Moment bounds for a dimer of corner-sharing t₂g ions with eight electrons

The cluster has six orbitals and eight electrons, with model parameters in eV:
- ion A: orbitals xz, yz and xy at ε = 0, with yz and xy raised by 0.5; U = 4, J = 0.8
- ion B: orbitals xz, yz and xy at ε = −0.5, with yz and xy raised by 0.5; U = 4, J = 0.8
Each atom has Σ εᵢnᵢ + U Σ nᵢ↑nᵢ↓, plus Kanamori's (U − 5J/2)nᵢnⱼ − 2J Sᵢ·Sⱼ + J(c†ᵢ↑c†ᵢ↓cⱼ↓cⱼ↑ + h.c.) for each pair of its orbitals. The hopping −t Σσ (c†ᵢσ cⱼσ + h.c.) has t = 0.3 for A(xz)–B(xz) and A(yz)–B(yz).

E(S) is this finite model's lowest energy with total spin S, measured from 27.2 eV, the rounded minimum without hopping. Do high-degree operators on single atoms or bilinears between atoms give the better lower bound?

Bounds are rounded outwards (lower ones down, upper ones up, after a tiny safety margin that can shift even round values). Gaps and percentages come from the printed numbers, and those marked ≤ are rounded up.

Writing n(s) for n electrons with spin s, the interacting atoms have these lowest energies at and near their fillings:
- A: 3(1/2) at 8.057; 3(3/2) at 5.8; 4(0) at 16.2; 4(1) at 14.6; 5(1/2) at 25.5
- B: 3(1/2) at 6.557; 3(3/2) at 4.3; 4(0) at 14.2; 4(1) at 12.6; 5(1/2) at 23

Without hopping, a lowest state has 4(1) on A and 4(1) on B, at 14.6 + 12.6. With it, numerical eigenvectors give E(0) ≤ −0.05793, E(1) ≤ −0.03947 and E(2) ≤ 0.0001. For certified lower bounds we minimize ⟨H⟩ over symmetric moments that make ⟨X†Y⟩ positive semidefinite for X and Y in one list for the whole cluster, in a state annihilated by Σnᵢ − 8, by the total Sᶻ − S and S⁺, and by operators that lead to an impossible sector. The list always has 1, c, c† and the bilinears within each atom.

One route adds the bilinears between atoms, which gives the D, Q and G conditions. The other makes each interacting atom's density matrix positive, and adds the spin-½ parts of its cubic operators c†cc and quintic ones c†c†ccc, with adjoints, in which just one orbital, a hopping one, appears an odd number of times. For example, with A's orbitals numbered in order, the commutator of c₁↑ with that atom's energy is 4n₁↓c₁↑ + 1.6n₂↑c₁↑ + 2.4n₂↓c₁↑ − 0.8S⁻₂c₁↓ + 0.8c†₁↓c₂↓c₂↑ + 1.6n₃↑c₁↑ + 2.4n₃↓c₁↑ − 0.8S⁻₃c₁↓ + 0.8c†₁↓c₃↓c₃↑. Spin dressing adds Sᶻc↑ + S⁻c↓, with an ion's spin and another atom's hopping electron.

constraints | moments for each S | seconds | E(0) ≥ | E(1) ≥ | gap/|E(0)|
atomic density matrices | 123, 250 | 0.4 | −0.601 | −0.389 | 937%
those + cubic | 249, 502 | 1.6 | −0.0594 | −0.0447 | 2.5%
those + cubic + quintic | 1579, 3162 | 55 | −0.05799 | −0.0423 | 0.10%
DQG | 93, 202 | 0.4 | −0.0666 | −0.03983 | 15%
DQG + atomic density matrices | 151, 322 | 1.4 | −0.0658 | −0.03952 | 14%
both routes | 1579, 3178 | 51 | −0.05795 | −0.03948 | ≤0.04%
both + spin dressing | 1703, 3480 | 64 | −0.05795 | −0.03948 | ≤0.04%

For the singlet, which hopping takes down to −0.0579 eV, the atomic route ends within 0.06 meV, while DQG leaves 8.67 meV. The trial states put the triplet 18.46 meV above the singlet, and the table proves at least 18.45 meV. These are some uncertified optimal moments for S = 0, each rounded on its own, where a hop is Σσ (c†c + h.c.).

mean of | first row | with cubic | DQG | last row | trial state, symmetrized
electrons in A(xz) | 2.000 | 1.999 | 1.999 | 2.000 | 2.000
electrons in A(yz) | 1.000 | 0.998 | 0.998 | 0.998 | 0.998
electrons in A(xy) | 1.000 | 1.000 | 1.000 | 1.000 | 1.000
electrons in B(xz) | 2.000 | 2.000 | 1.999 | 2.000 | 2.000
electrons in B(yz) | 1.000 | 1.003 | 1.004 | 1.003 | 1.003
electrons in B(xy) | 1.000 | 1.000 | 1.000 | 1.000 | 1.000
spin squared on A | 2.000 | 1.982 | 1.978 | 1.984 | 1.984
spin squared on B | 2.000 | 1.982 | 1.978 | 1.984 | 1.984
hop A(xz)–B(xz) | 0.000 | 0.001 | 0.0004 | 0.0005 | 0.0005
hop A(yz)–B(yz) | 2.000 | 0.393 | 0.438 | 0.384 | 0.384
spin product of A and B | −2.000 | −1.982 | −1.978 | −1.984 | −1.984

Scaling every hopping changes the comparison as follows, leaving out rows with a trial energy above −0.005 eV.

S | factor | E(S) ≤ | with cubic | gap | DQG | gap
0 | 0.5 | −0.01454 | −0.01491 | 2.5% | −0.0168 | 16%
0 | 2 | −0.2277 | −0.383 | 68% | −0.2576 | 13%
0 | 4 | −0.8835 | −1.688 | 91% | −1.058 | 20%
1 | 0.5 | −0.009752 | −0.01037 | 6.3% | −0.009837 | 0.87%
1 | 2 | −0.1645 | −0.385 | 134% | −0.1697 | 3.2%
1 | 4 | −1.0056 | −1.643 | 63% | −1.0691 | 6.3%